Local energies for the Bose–Hubbard model on a square pyramid

The bonds ⟨ij⟩ are 1–2, 1–4, 1–5, 2–3, 2–5, 3–4, 3–5, 4–5. N bosons have H = −Σ t(bᵢ†bⱼ + bⱼ†bᵢ) + Σ U nᵢ(nᵢ − 1)/2. Enclose the lowest eigenvalue E₀ for
  (a) N = 3; t = 1; U = 4 on site 5 and 12 elsewhere
  (b) N = 3; t = 3; U = 1
  (c) N = 3; t = 3 on 1–2, 1–4, 2–3, 3–4 and 1 elsewhere; U = 6 on site 5 and 12 elsewhere

Bounds are rounded outwards (lower ones down, upper ones up). Percentages come from the rounded numbers as printed.

(a) Use the symmetric wavefunction ψ of the N positions, labelled by the sites' occupations. A hop from a site with n bosons then carries a factor n. No off-diagonal element is positive, so by Perron–Frobenius some ground state is nonnegative and has every symmetry. Up to the site permutations (1 2 3 4) and (1 3), the amplitudes (with their weights) are ψ₁ on 30000 (4), ψ₂ on 21000 (24), ψ₃ on 20100 (12), ψ₄ on 20001 (12), ψ₅ on 11100 (24), ψ₆ on 11001 (24), ψ₇ on 10101 (12), ψ₈ on 10002 (12), ψ₉ on 00003 (1). The weight w counts the configurations that share an amplitude, times N!/Π nᵢ!. H is symmetric for the squared norm Σ wψ², and ⟨H⟩ = Σ wψ(Hψ)/Σ wψ². On the amplitudes, H acts as
  (Hψ)₁ = 36ψ₁ − 6ψ₂ − 3ψ₄
  (Hψ)₂ = −ψ₁ + 10ψ₂ − ψ₃ − ψ₄ − 2ψ₅ − 2ψ₆
  (Hψ)₃ = −2ψ₂ + 12ψ₃ − ψ₄ − 4ψ₅ − 2ψ₇
  (Hψ)₄ = −ψ₁ − 2ψ₂ − ψ₃ + 12ψ₄ − 4ψ₆ − 2ψ₈
  (Hψ)₅ = −2ψ₂ − 2ψ₃ − 2ψ₅ − 2ψ₆ − ψ₇
  (Hψ)₆ = −2ψ₂ − 2ψ₄ − 2ψ₅ − 2ψ₇ − 2ψ₈
  (Hψ)₇ = −2ψ₃ − 2ψ₅ − 4ψ₆ − 2ψ₈
  (Hψ)₈ = −2ψ₄ − 4ψ₆ − 2ψ₇ + 2ψ₈ − ψ₉
  (Hψ)₉ = −12ψ₈ + 12ψ₉
The row sums are 27, 3, 3, 2, −9, −10, −10, −7, 0, so E₀ ≥ −10 (Gershgorin).

For any positive ψ, the lowest level is a weighted average of the entry-by-entry ratios Hψ/ψ, as the overlap of ψ with that nonnegative ground state shows. So the least ratio is a lower bound (Barta), while ⟨H⟩ is an upper bound. ψ = (1, 2, 2, 2, 5, 5, 6, 4, 3) gives Hψ = (18, −5, −14, −11, −34, −38, −42, −31, −12), with ratios 18, −2.5, −7, −5.5, −6.8, −7.6, −7, −7.75, −4. The least gives E₀ ≥ −31/4 = −7.75, and ⟨H⟩ = (72 − 240 − 336 − 264 − 4080 − 4560 − 3024 − 1488 − 36)/(4 + 96 + 48 + 48 + 600 + 600 + 432 + 192 + 9) ≤ −6.8782.

ψ = (1, 4, 5, 5, 12, 14, 16, 12, 8) gives Hψ = (−3, −23, −33, −34, −86, −98, −114, −82, −48), with ratios of about −3, −5.75, −6.6, −6.8, −7.17, −7, −7.125, −6.83, −6. The least gives E₀ ≥ −43/6 ≥ −7.1667, and ⟨H⟩ = (−12 − 2208 − 1980 − 2040 − 24768 − 32928 − 21888 − 11808 − 384)/(4 + 384 + 300 + 300 + 3456 + 4704 + 3072 + 1728 + 64) ≤ −6.9951.

Hence −7.1667 ≤ E₀ ≤ −6.9951, a gap of 2.5% of the trial energy's depth below the best unsymmetrized configuration (at 0). Numerically (uncertified) E₀ ≈ −7.0002, so the lower bound has 97% of the slack.

(b) Now
  (Hψ)₁ = 3ψ₁ − 18ψ₂ − 9ψ₄
  (Hψ)₂ = −3ψ₁ − 5ψ₂ − 3ψ₃ − 3ψ₄ − 6ψ₅ − 6ψ₆
  (Hψ)₃ = −6ψ₂ + ψ₃ − 3ψ₄ − 12ψ₅ − 6ψ₇
  (Hψ)₄ = −3ψ₁ − 6ψ₂ − 3ψ₃ + ψ₄ − 12ψ₆ − 6ψ₈
  (Hψ)₅ = −6ψ₂ − 6ψ₃ − 6ψ₅ − 6ψ₆ − 3ψ₇
  (Hψ)₆ = −6ψ₂ − 6ψ₄ − 6ψ₅ − 6ψ₇ − 6ψ₈
  (Hψ)₇ = −6ψ₃ − 6ψ₅ − 12ψ₆ − 6ψ₈
  (Hψ)₈ = −6ψ₄ − 12ψ₆ − 6ψ₇ − 5ψ₈ − 3ψ₉
  (Hψ)₉ = −36ψ₈ + 3ψ₉
The row sums are −24, −26, −26, −29, −27, −30, −30, −32, −33, so E₀ ≥ −33.

ψ = (3, 3, 3, 4, 3, 4, 4, 5, 6) gives Hψ = (−81, −87, −87, −110, −90, −114, −114, −139, −162), with ratios −27, −29, −29, −27.5, −30, −28.5, −28.5, −27.8, −27. The least gives E₀ ≥ −30, and ⟨H⟩ = (−972 − 6264 − 3132 − 5280 − 6480 − 10944 − 5472 − 8340 − 972)/(36 + 216 + 108 + 192 + 216 + 384 + 192 + 300 + 36) = −997/35 ≤ −28.4857.

ψ = (5, 5, 5, 6, 5, 6, 6, 7, 8) gives Hψ = (−129, −139, −139, −168, −144, −174, −174, −203, −228), with ratios −25.8, −27.8, −27.8, −28, −28.8, −29, −29, −29, −28.5. The least gives E₀ ≥ −29, and ⟨H⟩ = (−2580 − 16680 − 8340 − 12096 − 17280 − 25056 − 12528 − 17052 − 1824)/(100 + 600 + 300 + 432 + 600 + 864 + 432 + 588 + 64) ≤ −28.5015.

Hence −29 ≤ E₀ ≤ −28.5015, a gap of 1.7% of the trial energy's depth below the best unsymmetrized configuration (at 0). Numerically E₀ ≈ −28.5237, so the lower bound has 96% of the slack.

(c) Now
  (Hψ)₁ = 36ψ₁ − 18ψ₂ − 3ψ₄
  (Hψ)₂ = −3ψ₁ + 6ψ₂ − 3ψ₃ − ψ₄ − 6ψ₅ − 2ψ₆
  (Hψ)₃ = −6ψ₂ + 12ψ₃ − ψ₄ − 12ψ₅ − 2ψ₇
  (Hψ)₄ = −ψ₁ − 2ψ₂ − ψ₃ + 12ψ₄ − 12ψ₆ − 2ψ₈
  (Hψ)₅ = −6ψ₂ − 6ψ₃ − 6ψ₅ − 2ψ₆ − ψ₇
  (Hψ)₆ = −2ψ₂ − 6ψ₄ − 2ψ₅ − 6ψ₇ − 2ψ₈
  (Hψ)₇ = −2ψ₃ − 2ψ₅ − 12ψ₆ − 2ψ₈
  (Hψ)₈ = −2ψ₄ − 4ψ₆ − 2ψ₇ − ψ₉
  (Hψ)₉ = −12ψ₈ + 18ψ₉
The row sums are 15, −9, −9, −6, −21, −18, −18, −9, 6, so E₀ ≥ −21.

ψ = (2, 3, 4, 3, 6, 5, 6, 3, 2) gives Hψ = (9, −49, −57, −42, −94, −78, −86, −40, 0), with ratios of about 4.5, −16.33, −14.25, −14, −15.67, −15.6, −14.33, −13.33, 0. The least gives E₀ ≥ −49/3 ≥ −16.3334, and ⟨H⟩ = (72 − 3528 − 2736 − 1512 − 13536 − 9360 − 6192 − 1440)/(16 + 216 + 192 + 108 + 864 + 600 + 432 + 108 + 4) = −9558/635 ≤ −15.0519.

ψ = (4, 10, 12, 8, 19, 14, 16, 7, 3) gives Hψ = (−60, −138, −184, −122, −290, −216, −244, −107, −30), with ratios of about −15, −13.8, −15.33, −15.25, −15.26, −15.43, −15.25, −15.29, −10. The least gives E₀ ≥ −108/7 ≥ −15.4286, and ⟨H⟩ = (−960 − 33120 − 26496 − 11712 − 132240 − 72576 − 46848 − 8988 − 90)/(64 + 2400 + 1728 + 768 + 8664 + 4704 + 3072 + 588 + 9) ≤ −15.1397.

Hence −15.4286 ≤ E₀ ≤ −15.1397, a gap of 1.9% of the trial energy's depth below the best unsymmetrized configuration (at 0). Numerically E₀ ≈ −15.1520, so the lower bound has 96% of the slack.